A particle in a convex octagon

The vertices are A(2, 0), B(3, 0), C(8, 1), D(8, 5), E(2, 6), F(1, 5), G(0, 2) and H(0, 1). Bound the lowest eigenvalue λ of the continuum −∇² with hard walls.

Bounds are rounded outwards (lower ones down, upper ones up), and mean energies are rounded up. Gaps and errors come from the printed bounds.

Each side has a linear function d that vanishes on it, and a point's distance from it is d/|∇d|.

side | function | length | value at (4, 3) | length/distance
AB | d₁ = y | 1 | 3 | 1/3
BC | d₂ = 5y + 3 − x | √26 | 14 | 13/7
CD | d₃ = 8 − x | 4 | 4 | 1
DE | d₄ = 38 − x − 6y | √37 | 16 | 37/16
EF | d₅ = x + 4 − y | √2 | 5 | 2/5
FG | d₆ = 3x + 2 − y | √10 | 11 | 10/11
GH | d₇ = x | 1 | 4 | 1/4
HA | d₈ = x + 2y − 2 | √5 | 8 | 5/8

The area is S = 38.5, the perimeter P = 23.994, and the last column adds up to Q = 7.6871. As 19d₂ + 14d₄ + 11d₆ = 611, the inradius is R ≤ 611/(19√26 + 14√37 + 11√10) ≤ 2.818. With j = 2.4048255… the first zero of J₀, the classical inequalities for convex regions give:

name | inequality | bound
Hersch | λ ≥ (π/2R)² | 0.3107
Makai | λ ≥ (πP/4S)² | 0.2395
Faber–Krahn | λ ≥ πj²/S | 0.4719
Pólya–Szegő | λ ≤ j²Q/2S | 0.5774
Pólya | λ ≤ (πP/2S)² | 0.9584

Next, |∇ψ|² = (1/10)(∂xψ − 2∂yψ)² + (5/6)(∂xψ)² + (1/15)(∂xψ + 3∂yψ)². The longest chords in these directions are (31/11)×(1, −2) (between E and (53/11, 4/11)), 8×(1, 0) (between H and C) and (36/19)×(1, 3) (between A and (74/19, 108/19)). On a chord t×v, the squared derivative along v costs at least π²/t², so λ ≥ π²(121/9610 + 5/384 + 361/19440) ≥ 0.4360.

Barta's bound is the infimum of −∇²φ/φ for a positive φ. With φ = d₁^0.2 d₂^0.8 d₃^0.8 d₄^0.9 d₅^0.2 d₆^0.7 d₇^0.3 d₈^0.2 that ratio is

0.16/d₁² + 4.16/d₂² + 0.16/d₃² + 3.33/d₄² + 0.32/d₅² + 2.1/d₆² + 0.21/d₇² + 0.8/d₈² − 1.6/(d₁d₂) + 2.16/(d₁d₄) + 0.08/(d₁d₅) + 0.28/(d₁d₆) − 0.16/(d₁d₈) − 1.28/(d₂d₃) + 41.76/(d₂d₄) + 1.92/(d₂d₅) + 8.96/(d₂d₆) + 0.48/(d₂d₇) − 2.88/(d₂d₈) − 1.44/(d₃d₄) + 0.32/(d₃d₅) + 3.36/(d₃d₆) + 0.48/(d₃d₇) + 0.32/(d₃d₈) − 1.8/(d₄d₅) − 3.78/(d₄d₆) + 0.54/(d₄d₇) + 4.68/(d₄d₈) − 1.12/(d₅d₆) − 0.12/(d₅d₇) + 0.08/(d₅d₈) − 1.26/(d₆d₇) − 0.28/(d₆d₈) − 0.12/(d₇d₈).

Exact Bernstein coefficients on 45 triangles show it to be at least 0.41. At (3.4, 3.2), where d = (3.2, 15.6, 4.6, 15.4, 4.2, 9, 3.4, 7.8), it is 0.4111. This bound is below Faber–Krahn's.

Crouzeix–Raviart elements prove λ₂ ≥ 1.06, so Temple's bound is mean − variance/(1.06 − mean). The trial states are d₁d₂d₃d₄d₅d₆d₇d₈ times a polynomial. The mean energy and variance below belong to the polynomial that is best for Temple, and Rayleigh's upper bound has its own.

degree | terms | mean | variance | Temple | Rayleigh | gap/Rayleigh | time
0 | 1 | 0.8130 | 0.305 | no bound | 0.8130 | – | 10 ms
1 | 3 | 0.6725 | 0.15741 | 0.2662 | 0.6455 | 59% | 10 ms
2 | 6 | 0.6399 | 0.1479 | 0.2878 | 0.5917 | 51% | 10 ms
4 | 15 | 0.6611 | 0.11876 | 0.3633 | 0.5515 | 34% | 20 ms
6 | 28 | 0.6801 | 0.09633 | 0.4265 | 0.5372 | 21% | 40 ms
8 | 45 | 0.6896 | 0.08353 | 0.4640 | 0.5318 | 13% | 70 ms

Lehmann–Goerisch with 1101 quintic finite-element functions gives 0.5274980 ≤ λ ≤ 0.5274984. Measured from the latter, Temple's error at degree 8 is about 15 times Rayleigh's. At B, with 168.7°, ψ grows as r^1.07, but these polynomials as r².